An electron in a hexagonal nanocrystal with 8 facets

In nm, the crystal is cut out by z ≥ −1, z ≤ 1 and x + 2z ≤ 4, with their images under rotations by 60° about z. Bound the lowest eigenvalue λ of the continuum −∇² with hard walls, and the confinement energy 38.1λ/m meV for an effective mass of m = 0.25 electron masses.

Bounds are rounded outwards (lower ones down, upper ones up). Gaps, percentages and energies in meV come from the printed bounds.

facet | copies | corners | area | distance from (0, 0, 1/2) | copies×area/distance
z = −1 | 1 | (−6, −2√3, −1), (0, −4√3, −1), (6, −2√3, −1), (6, 2√3, −1), (0, 4√3, −1), (−6, 2√3, −1) | 72√3 | 3/2 | 48√3
z = 1 | 1 | (−2, −2√3/3, 1), (0, −4√3/3, 1), (2, −2√3/3, 1), (2, 2√3/3, 1), (0, 4√3/3, 1), (−2, 2√3/3, 1) | 8√3 | 1/2 | 16√3
x + 2z = 4 | 6 | (2, −2√3/3, 1), (6, −2√3, −1), (6, 2√3, −1), (2, 2√3/3, 1) | 16√15/3 | 3√5/5 | 160√3/3

The volume is 36√3 + 4√3/3 + 32√3 = 208√3/3, and a ball of that volume has a lower level (Faber–Krahn), so λ ≥ 1.053. A trial state that is constant on scaled copies of the surface gives λ ≤ π²Σ(area/distance)/(3×volume) ≈ π²×203.23/(3×120.09), at most 5.568.

The section at height z has the area S = 32√3 − 32√3 z + 8√3 z² for −1 ≤ z ≤ 1. By Faber–Krahn in the plane it costs at least V = (2.4048255…)²π/S, so the lowest level of −f″ + Vf is a lower bound. With each slab's least V, integrate −f″ + Vf = 2.8f downwards from f(1) = 0:

down to z | largest S | V ≥ | −f′/f
0.9 | 16.77 | 1.08 | 9.94
0.8 | 19.95 | 0.910 | 4.87
0.7 | 23.42 | 0.775 | 3.13
0.6 | 27.16 | 0.668 | 2.22
0.5 | 31.18 | 0.582 | 1.63
0.4 | 35.47 | 0.512 | 1.20
0.3 | 40.05 | 0.453 | 0.861
0.2 | 44.89 | 0.404 | 0.570
0.1 | 50.02 | 0.363 | 0.307
0 | 55.43 | 0.327 | 0.056
−0.1 | 61.11 | 0.297 | −0.195
−0.2 | 67.07 | 0.270 | −0.460
−0.3 | 73.30 | 0.247 | −0.752
−0.4 | 79.81 | 0.227 | −1.09
−0.5 | 86.60 | 0.209 | −1.52
−0.6 | 93.67 | 0.193 | −2.11
−0.7 | 101.0 | 0.179 | −3.02
−0.8 | 108.6 | 0.167 | −4.72
−0.9 | 116.5 | 0.155 | −9.54
−1 | 124.7 | 0.145 | −259

With no node, λ ≥ 2.8. Among states even under x → −x and y → −y, Liu's Crouzeix–Raviart bound (12596 faces) puts the first two levels above 2.50 and 3.62. Given the second, Lehmann–Goerisch turns each Ritz upper bound into a lower one, here with polynomials on 116 tetrahedra:

degree | functions | lower | upper | gap/upper | time
2 | 138 | 2.70 | 3.11 | 13% | 20 ms
3 | 482 | 3.016 | 3.038 | 0.72% | 70 ms
4 | 1164 | 3.0319 | 3.0352 | 0.11% | 0.1 s
6 | 4006 | 3.03424 | 3.03482 | 0.019% | 0.7 s

With 3.03424 ≤ λ ≤ 3.03482, the energy is 462.418 to 462.507 meV, of which Faber–Krahn proves 35% and the slices 92%. The lowest level that is odd under x → −x lies in [3.845, 3.857], by the same method, so it is 123.4 to 125.4 meV higher.